Pairing of 11 active neutrons in the orbits above ⁵⁶Ni: quasi-spin bounds

Above a frozen core, the model keeps four levels (p3/2, f5/2, p1/2, g9/2) at ε = 0, 0.8, 1.1, 3.5 MeV, with room for 2, 3, 1, 5 time-reversed pairs. Of the 11 neutrons, one in p3/2 stays unpaired (seniority 1), and its fixed energy 0 is left out. With p_j pairs in level j, and S₊ = Σ S_j₊ creating a pair in any state,
H = 1.6 p₂ + 2.2 p₃ + 7 p₄ − G S₊S₋, G = 0.4 MeV.
Bound the lowest energy E in this sector.

Bounds are rounded outwards (lower ones down, upper ones up), and the terms that go into them to the safe side. Gaps come from the printed numbers, unless stated otherwise.

Blocking leaves Ω = 1, 3, 1, 5 places for 5 pairs. The levels are quasi-spins 1/2, 3/2, 1/2, 5/2, with S_j₊S_j₋ = p_j(Ω_j − p_j + 1). The Fermi sea p = (1, 3, 1, 0) gives E ≤ 7 − 0.4·(1·1 + 3·1 + 1·1) = 5. The total quasi-spin is ≤ 5, so its Casimir gives S₊S₋ ≤ 5·6 = 30 and E ≥ 7 − 0.4·30 = −5. The state φ that attains 30 fills each level to 1/2, and has energy (1/2)·42 − 12 ≤ 9.000.

Pair vibrations (RPA). Close the lowest three levels, with five pairs and energy 7. Let b = S_j₋/√Ω_j above and S_j₊/√Ω_j below. Then b†b is at most the number of excitations and [b, b†] ≤ 1, so Bogoliubov's sum of squares for true bosons, if stable, still bounds H from below. Give the bosons the coupling 0.26, and bound the other 0.14 of G by the Casimir. The modes solve
1/z + 3/(z − 1.6) + 1/(z − 2.2) + 5/(7 − z) = 1/0.26.
At z = 3.7493 the left side is at most 0.26672 + 1.39581 + 0.64546 + 1.53814 < 1/0.26, so this chemical potential is stable, and the roots below that are ≤ 0.1751, 2.0035 and 3.7493. Their shifts from the closed levels give the zero-point energy, so E ≥ 7 − (0.1751 − 0) − (2.0035 − 1.6) − (3.7493 − 2.2) − 0.14·30 ≥ 0.672.

Barta. No off-diagonal element of H is positive, so E is at least the least local energy Hψ/ψ of any ψ > 0. With the amplitude Π x_j^p_j on each placement of the 5 pairs, Hψ/ψ = Σ 2ε_j p_j − G[5 + (Σ p_j/x_j)(Σ (Ω_j − p_j) x_j)]. For x = 1, 1, 1, 0.32, the five lowest of the 16 fillings p and the highest are
(0, 0, 0, 5): 35 − 0.4·(5 + 15.625·5) ≥ 1.750
(1, 3, 1, 0): 7 − 0.4·(5 + 5·1.6) ≥ 1.800
(1, 0, 0, 4): 28 − 0.4·(5 + 13.5·4.32) ≥ 2.672
(1, 3, 0, 1): 11.8 − 0.4·(5 + 7.125·2.28) ≥ 3.302
(1, 2, 1, 1): 12.4 − 0.4·(5 + 7.125·2.28) ≥ 3.902
(0, 2, 1, 2): 19.4 − 0.4·(5 + 9.25·2.96) ≥ 6.448
So E ≥ 1.750.

Cauchy–Schwarz. Here the hole ordering S₊S₋ = S₋S₊ does better. With weights w = 0.066, 0.269, 0.104, 0.561 of sum 1, S₋S₊ ≤ Σ S_j₋S_j₊/w_j, so H ≥ Σ f_j(p_j) with convex f_j:
f₁ = −(0.4/0.066)(p + 1)(1 − p), increments 6.061
f₂ = 1.6 p − (0.4/0.269)(p + 1)(3 − p), increments 0.113, 3.087, 6.061
f₃ = 2.2 p − (0.4/0.104)(p + 1)(1 − p), increments 6.046
f₄ = 7 p − (0.4/0.561)(p + 1)(5 − p), increments 4.861, 6.287, 7.713, 9.139, 10.565
The 5 smallest increments end at 6.061 (next: 6.061) and give p = (1, 2, 1, 1), so E ≥ 0 − 1.261 + 2.2 + 1.2959 ≥ 2.234.

Two-level pieces. Write H as a sum of three pieces, each with one step of the spectrum and a share of G, so that E is at least the sum of their minima. With q pairs above level k, a piece is tridiagonal in q, for two quasi-spins that Perron–Frobenius makes maximal.
k | piece | quasi-spins | q | lowest ≥
1 | 1.6 q − 0.0004 S₊S₋ | 1/2, 9/2 | 4 to 5 | 6.3899
2 | 0.6 q − 0.0344 S₊S₋ | 2, 3 | 1 to 5 | 0.1432
3 | 4.8 q − 0.3652 S₊S₋ | 5/2, 5/2 | 0 to 5 | −3.4516
Piece 1 has diagonal (6.39, 7.99) and off-diagonal −0.0004·(5). Shifted by −6.3899, its pivots are 0.000100, 1.6 > 0.
Piece 2 has diagonal (0.256, 0.6496, 1.1808, 1.8496, 2.656) and off-diagonal −0.0344·(√40, √72, √72, √40). Shifted by −0.1432, its pivots are 0.113, 0.0868, 0.0557, 0.176, 2.2 > 0.
Piece 3 has diagonal (−1.826, 0.0524, 3.3916, 8.1916, 14.4524, 22.174) and off-diagonal −0.3652·(5, 8, 9, 8, 5). Shifted by 3.4516, its pivots are 1.63, 1.45, 0.968, 0.485, 0.320, 15 > 0.
Summing all three, E ≥ 3.081.

The projected BCS state (S₁₊ + 0.76 S₂₊ + 0.67 S₃₊ + 0.14 S₄₊)⁵|blocked⟩/5! has a squared norm of about 0.167, the t⁵ coefficient of (1 + t) (1 + 0.5776 t)³ (1 + 0.4489 t) (1 + 0.0196 t)⁵. It has ⟨p⟩ ≈ 0.934, 2.66, 0.859, 0.543 and, from unrounded values, Σ 2ε_j⟨p_j⟩ ≤ 9.95145 and ⟨S₊S₋⟩ ≥ 16.33644, so E ≤ 9.95145 − 0.4·16.33644 ≤ 3.4169. Barta's least and greatest local energies Hψ/ψ for a converged ψ > 0 (16 components, 10 ms) give 3.3685 ≤ E ≤ 3.3686, with ⟨p⟩ ≈ 0.933, 2.66, 0.858, 0.547. That upper bound is a gain of 1.6314 MeV on the sea, of which this projected state misses 3.0%.

The column G = 0.4 gives the gap from each lower bound above to 3.3686, as a share of that gain. The other two use their own gains, and retuned, unrounded bounds.
method | G = 0.1 | G = 0.4 | G = 1.6 | time
Casimir | 4598% | 513% | 46% | <1 ms
bosons | 5.6% | 165% | 25% | 70 ms
Barta | 316% | 99% | 3.6% | 30 ms
Cauchy–Schwarz | 0.45% | 70% | 59% | 50 ms
two-level pieces | 18% | 18% | 1.1% | 80 ms